A ring of 22 squares around 2/5 of a flux quantum

· · · · · A · ·
· · B C D E · ·
· · F ○ G H · ·
· · I ○ ○ J K L
M N O ○ ○ P Q ·
· · R S T U V ·

A flux f = 2/5 threads the hole ○, and the lettered unit squares are field-free, with Neumann walls. Bound the lowest eigenvalue λ₁ of the continuum magnetic Laplacian.

Bounds, including those on the difference between two levels, are rounded outwards (lower ones down, upper ones up). Gaps and that difference come from the printed bounds.

For an upper bound, let ψ have constant modulus, and let its phase change only across the strips from the hole to the outside: C, F, I, S and T of length 1; DG, GH and PQ of length 2; JKL and MNO of length 3. They cross at right angles in G, and add like resistors, to Σ1/length = 43/6, so λ₁ ≤ (4π/5)²/(22×43/6) ≤ 0.0401.

From below, split ψ into its means on the squares and a remainder, which costs at least π². That gives 1/λ₁ ≤ 1/a + 1/π², where a is the lowest level of the squares' graph Laplacian, with the phase 4π/5 on RS. Less 0.0218, that matrix has these Gaussian pivots:

square | neighbours | diagonal | pivot
A | E | 0.9782 | 0.978
B | C F | 1.9782 | 1.978
C | B D | 1.9782 | 1.473
D | C E G | 2.9782 | 2.299
E | A D H | 2.9782 | 1.521
F | B I | 1.9782 | 1.233
G | D H | 1.9782 | 1.389
H | E G J | 2.9782 | 1.094
I | F O | 1.9782 | 1.103
J | H K P | 2.9782 | 2.026
K | J L Q | 2.9782 | 2.485
L | K | 0.9782 | 0.576
M | N | 0.9782 | 0.978
N | M O | 1.9782 | 0.956
O | I N R | 2.9782 | 1.003
P | J Q U | 2.9782 | 2.303
Q | K P V | 2.9782 | 1.504
R | O S | 1.9782 | 0.962
S | R T | 1.9782 | 0.939
T | S U | 1.9782 | 0.913
U | P T V | 2.9782 | 1.390
V | Q U | 1.9782 | 0.0017

All 22 are positive, so a > 0.0218 and λ₁ ≥ 0.0217. On Crouzeix–Raviart triangles of diameter h:

h | edges | Liu's bound | linear Ritz | gap/Ritz | time
1 | 151 | 0.0237 | 0.0288 | 18% | 20 ms
1/2 | 566 | 0.0250 | 0.0271 | 7.7% | 40 ms
1/4 | 2188 | 0.02558 | 0.02639 | 3.1% | 60 ms
1/8 | 8600 | 0.02581 | 0.02614 | 1.3% | 0.2 s

Given Liu's bound on a higher level, Lehmann–Goerisch with quartic elements encloses two.

f | graph bound | given | λ₁ | λ₂ | strips' bound
1/16 | 0.000566 | λ₃ ≥ 0.201 | 0.0006748 to 0.0006750 | 0.1271 to 0.1272 | 3π²/30272 ≤ 0.000979
1/8 | 0.00225 | λ₃ ≥ 0.21 | 0.002692 to 0.002693 | 0.1178 to 0.1179 | 3π²/7568 ≤ 0.00392
1/4 | 0.00893 | λ₃ ≥ 0.233 | 0.01063 to 0.01064 | 0.09315 to 0.09317 | 3π²/1892 ≤ 0.0157
3/8 | 0.0193 | λ₃ ≥ 0.252 | 0.02313 to 0.02314 | 0.06868 to 0.06869 | 27π²/7568 ≤ 0.0353
2/5 | 0.0217 | λ₃ ≥ 0.255 | 0.02596 to 0.02597 | 0.06434 to 0.06436 | 48π²/11825 ≤ 0.0401
7/16 | 0.0253 | λ₃ ≥ 0.257 | 0.03007 to 0.03008 | 0.05860 to 0.05861 | 147π²/30272 ≤ 0.0480
1/2 | 0.0287 | λ₃ ≥ 0.259 | 0.03396 to 0.03397 | 0.05365 to 0.05366 | 3π²/473 ≤ 0.0626

At f = 1/2 they avoid crossing by 0.0196 to 0.0197, and the lower quartic state has these probabilities, in percent and uncertified:

  ·   ·   ·   ·   · 7.0   ·   ·
  ·   · 1.9 3.5 5.7 6.8   ·   ·
  ·   · 0.8   ○ 6.4 7.1   ·   ·
  ·   · 0.1   ○   ○ 7.5 8.0 8.4
0.3 0.3 0.3   ○   ○ 7.2 7.6   ·
  ·   · 1.0 2.3 4.3 6.3 7.2   ·